Bounds on ground-state correlations in the t–J model on the chain at n = 3/4

Spin-½ electrons move on an infinite one-dimensional lattice, and the operators c are projected so that no site is doubly occupied. The bonds are j–(j+1). Each site has two bonds.

  H = Σ_bonds [−t T_ij + J(S_i·S_j − (1/4) n_i n_j)],

with T_ij = Σ_σ (c†_iσ c_jσ + h.c.), n_i = n_i↑ + n_i↓ and S_i the spin at i. Here t = 1 and J = 1.5. There are n = 3/4 electrons per site, and e is the ground-state energy per site. What can be proved about ⟨n_0 n_1⟩ and ⟨T_01⟩ and about other local means, in any ground state averaged over the translations and point symmetries of H?

Bounds and proved ranges are rounded outwards (lower ends down, upper ends up), and a tiny safety margin can shift even round values. Percentages and ratios come from the printed numbers.

Averaging also over spin rotations changes none of the means bounded here. The state's expectation values (moments) have the given density, and obey four more kinds of constraint. Minimizing and maximizing a mean over all symmetric moments that do so is a semidefinite program, whose dual certifies the range.

Positivity: ⟨O†O⟩ ≥ 0 for every O on one bond, and for all linear combinations of the following. Operators are taken from windows: those of radius 0 to 15, counted in bonds, around the sites 0 1 2 3 4 5 6 7 hold 8, 10, 12, 14, …, 36 and 38 sites. The largest supplies c_i. That of radius 6 supplies S_i; n_i; c†_i c_j; c_i c_j; ñ_i c_j; S_i c_j. Here a pair i, j is a bond; ñ_i = n_i − 2/3. Adjoints and all spin components are included. Positivity is also imposed for all O on the sites 0 1 2 3 4. These involve 764 moments and give e ≥ −1.0322.

Energy: a ground state lies below every trial state. Uncorrelated sites, filled at random, have energy −27/128. A Fermi sea with one fixed spin direction on each site in a quadrupled cell (a net spin of 0.12 per site, densities that differ by up to 0.63 on equivalent sites) gives e ≤ −0.6470. Matrix-product states of bond dimension 16, 40 and 100 give e ≤ −1.0056, −1.0074 and −1.0078. So the moments' energy is held below −1.0078.

Stationarity: ⟨[H, O]⟩ = 0 for every number-conserving O. A search among O of low degree gave four independent equations with no new moments, raising the bound to −1.0316.

Stability: the state is a ground state of H − μN for some chemical potential μ, so ⟨O†[H − μN, O]⟩ ≥ 0. This is imposed for linear combinations of one-site operators from the window of radius 6. Since μ is unknown, they have to conserve N. For Hermitian O it is the sum rule ⟨[O, [H, O]]⟩ ≥ 0:
  O = n_0 gives 2⟨T_01⟩ ≥ 0;
  O = Sᶻ_0 gives 0.5⟨T_01⟩ − 2⟨S_0·S_1⟩ ≥ 0.

The table has the proved ranges as constraints are added, and then as some are weakened again.
constraints | ⟨n_0 n_1⟩ | ⟨T_01⟩ | seconds
single bonds and energy | 0.499 to 0.751 | −0.067 to 0.501 | <0.1
positivity and energy | 0.500 to 0.561 | 0.366 to 0.456 | 9
+ stationarity | 0.503 to 0.559 | 0.370 to 0.446 | 9
+ stability | 0.503 to 0.559 | 0.370 to 0.446 | 9
all four, with the mean-field ceiling −0.6470 | 0.499 to 0.751 | −0.001 to 0.453 | 7
no energy ceiling | 0.499 to 0.751 | −0.001 to 0.455 | 6
no energy ceiling and no stability | 0.499 to 0.751 | −0.455 to 0.455 | 6
For ⟨n_0 n_1⟩, stationarity narrows the range by 8.2%. With no ceiling it is 4.5 times as wide. For ⟨T_01⟩, stationarity narrows the range by 16%. With no ceiling it is 6.0 times as wide, and there stability cuts 50% of the range.

With all constraints, the proved ranges are these, beside uncertified values.
mean | bonds apart | proved range | best trial state | mean field
⟨T_01⟩ | 1 | 0.370 to 0.446 | 0.431 | 0.342
⟨T_02⟩ | 2 | 0.143 to 0.286 | 0.236 | −0.093
⟨T_03⟩ | 3 | −0.193 to 0.060 | −0.074 | 0.000
⟨T_04⟩ | 4 | −0.283 to 0.116 | −0.134 | 0.000
⟨S_0·S_1⟩ | 1 | −0.287 to −0.246 | −0.254 | −0.079
⟨S_0·S_2⟩ | 2 | −0.057 to 0.035 | −0.001 | 0.034
⟨S_0·S_3⟩ | 3 | −0.078 to 0.085 | 0.013 | −0.064
⟨S_0·S_4⟩ | 4 | −0.313 to 0.080 | −0.031 | 0.154
⟨n_0 n_1⟩ | 1 | 0.503 to 0.559 | 0.521 | 0.500
⟨n_0 n_2⟩ | 2 | 0.511 to 0.573 | 0.537 | 0.509
⟨n_0 n_3⟩ | 3 | 0.516 to 0.597 | 0.555 | 0.558
⟨n_0 n_4⟩ | 4 | 0.501 to 0.628 | 0.558 | 0.616

The sign of the spin correlation is antiferromagnetic for ⟨S_0·S_1⟩, and left open for ⟨S_0·S_2⟩, ⟨S_0·S_3⟩ and ⟨S_0·S_4⟩. The ranges exclude the mean-field value of ⟨T_01⟩, ⟨T_02⟩, ⟨S_0·S_1⟩, ⟨S_0·S_4⟩, ⟨n_0 n_1⟩ and ⟨n_0 n_2⟩. The energy itself is known to 3.0% of the 0.7969 gained over the uncorrelated sites: −1.0316 ≤ e ≤ −1.0078.